A semiclassical series with a proved remainder for a deep well in two dimensions

(a) A particle in two dimensions has H = −∇² + V with V = g²F² and F = r³ + 4r (ħ²/2m = 1). E₀ is its lowest energy. Enclose E₀ for every g > 0.
(b) E₀ is its lowest energy with angular momentum ℓ = 2. The rest is as in (a).
(c) E₀ is its lowest energy with angular momentum ℓ = 3. The rest is as in (a).

Bounds are rounded outwards (lower ones down, upper ones up). Percentage gaps come from the rounded numbers as printed.

(a) The ground state has no node, so work among radial states. Here ∇²ψ = ψ″ + ψ′/r, with weight r.

If exp(−∫W) decays, E₀ lies between the extremes of the local energy U = V + div W − W², where div W = W′ + W/r. With W = gF + W₁, U = g(div F − 2FW₁) + A, where A = div W₁ − W₁². F grows while the corrections stay bounded, so the decay is assured.

Here div F = 4r² + 8, which is 8 where F = 0. W₁ = 2r/(r² + 4) makes the bracket equal to that everywhere, and A = −4(r − 2)(r + 2)/(r² + 4)². Now
  (r² + 4)²(A + 1/8) = r⁴/8 − 3r² + 18 = (1/8)(r² − 12)² ≥ 0
  (r² + 4)²(1 − A) = r⁴ + 12r² ≥ 0
so 8g − 1/8 ≤ E₀ ≤ 8g + 1.

Next add W₂/g, with W₂ = (A − 1)/(2F) = −r(r² + 12)/(2(r² + 4)³). Then U = 8g + 1 + B/g − W₂²/g², where B = div W₂ − 2W₁W₂ = (3r⁴ + 40r² − 48)/(r² + 4)⁴. Now
  (r² + 4)⁴(B + 3/16) = 3r⁸/16 + 3r⁶ + 21r⁴ + 88r² ≥ 0
  (r² + 4)⁴(1/16 − B) = r⁸/16 + r⁶ + 3r⁴ − 24r² + 64 = (9/4)(r² − 16/3)² + r⁸/16 + r⁶ + 3r⁴/4 ≥ 0
  (r² + 4)⁶(1/250 − W₂²) = r¹²/250 + 12r¹⁰/125 + 24r⁸/25 + 487r⁶/100 + 234r⁴/25 − 1428r²/125 + 2048/125 = (r² − 1)²(r⁸/250 + 13r⁶/125 + 291r⁴/250 + 3547r²/500 + 2048/125) + 6r⁴ + 57r²/4 ≥ 0
so 8g + 1 − 3/(16g) − 1/(250g²) ≤ E₀ ≤ 8g + 1 + 1/(16g).

The earlier formula gives the better upper bound at g = 1/4, 1 and 4. At three couplings, the best bounds on E₀ and their gap as a share of the energy itself are
g | lower | upper | numerical (uncertified) | gap
1/4 | 2.18 | 3.00 | 2.68 | 31%
1 | 8.808 | 9.000 | 8.866 | 2.2%
4 | 32.952 | 33.000 | 32.958 | 0.15%

(b) Writing ψ = r²e^(2iθ)f(r) makes f a radial function in 6 dimensions, with ∇²f = f″ + 5f′/r and weight r⁵.

If exp(−∫W) decays, E₀ lies between the extremes of the local energy U = V + div W − W², where div W = W′ + 5W/r.

Here div F = 8r² + 24, which is 24 where F = 0. W₁ = 4r/(r² + 4) makes the bracket equal to that everywhere, and A = 96/(r² + 4)². Now
  (r² + 4)²A = 96 ≥ 0
  (r² + 4)²(6 − A) = 6r⁴ + 48r² ≥ 0
so 24g ≤ E₀ ≤ 24g + 6.

Next add W₂/g, with W₂ = (A − 6)/(2F) = −3r(r² + 8)/(r² + 4)³. Then U = 24g + 6 + B/g − W₂²/g², where B = div W₂ − 2W₁W₂ = 6(3r⁴ + 16r² − 96)/(r² + 4)⁴. Now
  (r² + 4)⁴(B + 9/4) = 9r⁸/4 + 36r⁶ + 234r⁴ + 672r² ≥ 0
  (r² + 4)⁴(1/5 − B) = r⁸/5 + 16r⁶/5 + 6r⁴/5 − 224r²/5 + 3136/5 = (4/5)(r² − 28)² + r⁸/5 + 16r⁶/5 + 2r⁴/5 ≥ 0
  (r² + 4)⁶(1/16 − W₂²) = r¹²/16 + 3r¹⁰/2 + 15r⁸ + 71r⁶ + 96r⁴ − 192r² + 256 = 36(r² − 8/3)² + r¹²/16 + 3r¹⁰/2 + 15r⁸ + 71r⁶ + 60r⁴ ≥ 0
so 24g + 6 − 9/(4g) − 1/(16g²) ≤ E₀ ≤ 24g + 6 + 1/(5g).

The earlier formula gives the better upper bound at g = 1/2, 2 and 8. At three couplings, the best bounds on E₀ and their gap as a share of the energy itself are
g | lower | upper | numerical (uncertified) | gap
1/2 | 13.2 | 18.0 | 16.1 | 30%
2 | 52.85 | 54.00 | 53.19 | 2.2%
8 | 197.717 | 198.000 | 197.746 | 0.14%

(c) Writing ψ = r³e^(3iθ)f(r) makes f a radial function in 8 dimensions, with ∇²f = f″ + 7f′/r and weight r⁷.

If exp(−∫W) decays, E₀ lies between the extremes of the local energy U = V + div W − W², where div W = W′ + 7W/r.

Here div F = 10r² + 32, which is 32 where F = 0. W₁ = 5r/(r² + 4) makes the bracket equal to that everywhere, and A = 5(r² + 32)/(r² + 4)². Now
  (r² + 4)²A = 5r² + 160 ≥ 0
  (r² + 4)²(10 − A) = 10r⁴ + 75r² ≥ 0
so 32g ≤ E₀ ≤ 32g + 10.

Next add W₂/g, with W₂ = (A − 10)/(2F) = −5r(2r² + 15)/(2(r² + 4)³). Then U = 32g + 10 + B/g − W₂²/g², where B = div W₂ − 2W₁W₂ = 10(3r⁴ + 10r² − 120)/(r² + 4)⁴. Now
  (r² + 4)⁴(B + 19/4) = 19r⁸/4 + 76r⁶ + 486r⁴ + 1316r² + 16 ≥ 0
  (r² + 4)⁴(1/8 − B) = r⁸/8 + 2r⁶ − 18r⁴ − 68r² + 1232 = (r² − 8)²(r⁴/8 + 15r²/4 + 77/4) + r⁶/4 + 59r⁴/4 ≥ 0
  (r² + 4)⁶(1/8 − W₂²) = r¹²/8 + 3r¹⁰ + 30r⁸ + 135r⁶ + 105r⁴ − 2553r²/4 + 512 = (1/8)r⁸(r² + 12)² + (r² − 1)²(12r⁴ + 159r² + 411) + 99r²/4 + 101 ≥ 0
so 32g + 10 − 19/(4g) − 1/(8g²) ≤ E₀ ≤ 32g + 10 + 1/(8g).

The earlier formula gives the better upper bound at g = 1/2, 2 and 8. At three couplings, the best bounds on E₀ and their gap as a share of the energy itself are
g | lower | upper | numerical (uncertified) | gap
1/2 | 16.0 | 26.0 | 22.4 | 45%
2 | 71.59 | 74.00 | 72.41 | 3.3%
8 | 265.40 | 266.00 | 265.48 | 0.23%